Local-energy lower bounds in the M = 0⁺ sector of charges −3, −2, +4 with masses 1, 1, ∞ in a plane

Particles 1, 2 and 3 have charges −3, −2, +4 and masses 1, 1, ∞, and move in a continuous plane, with 1/r potentials. With ħ = 1,
H = p₁²/2 + p₂²/2 − 12/r₁ − 8/r₂ + 6/r₁₂,
where r₁ and r₂ are measured from particle 3.
The M = 0⁺ sector has angular momentum 0 and even parity under reflection. Its continuum starts at E∞ = −288, the 1s energy of the pair (1, 3). Bound the bottom E₁ of its spectrum from below without knowing any higher level, with gaps relative to the binding energy B = E∞ − E₁.

Bounds and the final range are rounded outwards (lower ends down, upper ends up). Gaps come from the printed numbers.

Barta's inequality. Take φ = exp(−S), which needn't be normalizable. Writing ψ = φf gives ⟨H⟩ = ∫ |φ|² Σᵢ|∇ᵢf|²/(2mᵢ) + ⟨Hφ/φ⟩, so E₁ is at least the infimum of the local energy Hφ/φ = V + Σᵢ(ΔᵢS − |∇ᵢS|²)/(2mᵢ). The poles of the potential V cancel if S's slope in each distance is exactly that pair's reduced mass times its attraction, divided by ½ (in a plane), here 1 × 12/0.5, 1 × 8/0.5 and −0.5 × 6/0.5. That gives S₀ = 24r₁ + 16r₂ − 6r₁₂ and, with θᵢ the angle at particle i,
Hφ/φ = −452 + 144 cos θ₁ + 96 cos θ₂.
This is least on a straight line, since a stationary triangle would need all three cosines' coefficients to share a strict sign. With particle 1, 2 or 3 in the middle it is −500, −404 or −212, so E₁ ≥ −500. Dropping the repulsion gives −416, which is better. From above, 126 Hylleraas terms give E₁ ≤ −308.21, which sets the scale B ≈ 20.21.

Cubic corrections. Take S = S₀ + P/(ℓ² + r₁² + r₂²) with ℓ = 0.1, where the cubic P leaves those slopes unchanged wherever two particles meet. Hφ/φ is concave in P, so the best P solves a convex problem. Its terms were dropped one at a time, always the one least missed on a sample of triangles. The table admits them in the reverse order, and gives the best bound so far:
term added | E₁ ≥ | gap/B
r₂(r₁² − r₁₂²) | −500 | 9.5
r₁₂² | −446 | 6.8
r₁³ | −395.8 | 4.3
r₂³ | −389.3 | 4.0
r₁₂³ | −384.8 | 3.8
r₁(r₂² − r₁₂²) | −382.6 | 3.7
[r₁r₂(r₁ + r₂ − r₁₂) + r₁₂(r₁² + r₂²)/2] | −369.6 | 3.0
r₁² | −368.4 | 3.0
r₁₂(r₁² − r₂²) | −365.4 | 2.8
r₂² | −365 | 2.8
With all the terms, ℓ = 0.01 gives −390.1, ℓ = 0.03 gives −375.8, ℓ = 0.06 gives −367.3 and ℓ = 0.3 gives −388.9.

Certificates. Clearing denominators turns Hφ/φ − E into a polynomial of degree 11, and its Bernstein coefficients are checked to be nonnegative on boxes of size and shape that cover all triangles, however large. With P's coefficients rounded, which can cost a little,
P = 0.14r₁₂² − 3.8r₂(r₁² − r₁₂²) proves E₁ ≥ −446;
P = 0.28r₁₂² − 3.2r₁³ − 2.4r₂(r₁² − r₁₂²) proves E₁ ≥ −397.3;
P = 0.33r₁² + 0.28r₁₂² − 7.6r₁³ − 7.1r₂³ − 3r₁₂³ − 4.4r₁(r₂² − r₁₂²) − 4.2r₂(r₁² − r₁₂²) − 2.7r₁₂(r₁² − r₂²) + 4.7[r₁r₂(r₁ + r₂ − r₁₂) + r₁₂(r₁² + r₂²)/2] proves E₁ ≥ −368.4. On a few triangles, the local energy of S₀ compares as follows with that for the last P, whose three parts use the unrounded slopes:
r₁, r₂, r₁₂ | Hφ/φ for S₀ | S's three slopes | V | terms linear in S | quadratic term | Hφ/φ
0.03, 0.06, 0.03 | −500 | 24.0, 12.4, −3.16 | −333 | 427 | −410 | −316
0.03, 0.06, 0.09 | −212 | 24.0, 14.5, −2.14 | −467 | 453 | −315 | −329
0.03, 0.15, 0.12 | −500 | 23.8, 9.22, 0.366 | −403 | 422 | −319 | −300
0.03, 0.15, 0.18 | −212 | 24.2, 10.7, −0.740 | −420.0 | 407.3 | −324.5 | −337.2
0.06, 0.03, 0.03 | −404 | 21.2, 15.2, −4.14 | −266.7 | 251.5 | −333.8 | −349.0
0.09, 0.12, 0.15 | −289 | 19.9, 12.3, −0.750 | −160 | 94 | −258 | −324
0.12, 0.15, 0.03 | −500 | 21.9, 10.7, −3.82 | 46.7 | 39.8 | −355.0 | −268.5
0.15, 0.06, 0.12 | −349 | 15.8, 16.7, −2.55 | −163 | 142 | −246 | −267

What holds the cubic bound down at ℓ = 0.1. The dual optimum (uncertified) is a distribution over the triangles where Hφ/φ is least. Each row merges nearby triangles and shows the heaviest:
weight | r₁, r₂, r₁₂
49% | 0.046, 0.096, 0.127
20% | 0.0264, 0.0264, ≈ 0 (flat)
11% | infinitely large, as ≈ 0 : 1.00 : 1.00 (flat)
9% | infinitely large, as 1.00 : 1.00 : ≈ 0 (flat)
6% | ≈ 0, 0.0831, 0.0831 (flat)
5% | 0.0554, 0.0022, 0.0532 (flat)
< 1% | all others

Higher degrees. Take S = S₀ + P/(ℓ² + r₁² + r₂²)ⁿ, with P of degree 2n + 1 and ℓ from a coarse scan:
n | coefficients | ℓ | E₁ ≥ | gap/B | seconds
1 | 10 | 0.1 | −365 | 2.8 | 2
2 | 40 | 0.08 | −318.6 | 0.51 | 7
3 | 98 | 0.06 | −310.76 | 0.13 | 50
So −310.76 ≤ E₁ ≤ −308.21. The binding energy lies between 20.21 and 22.76.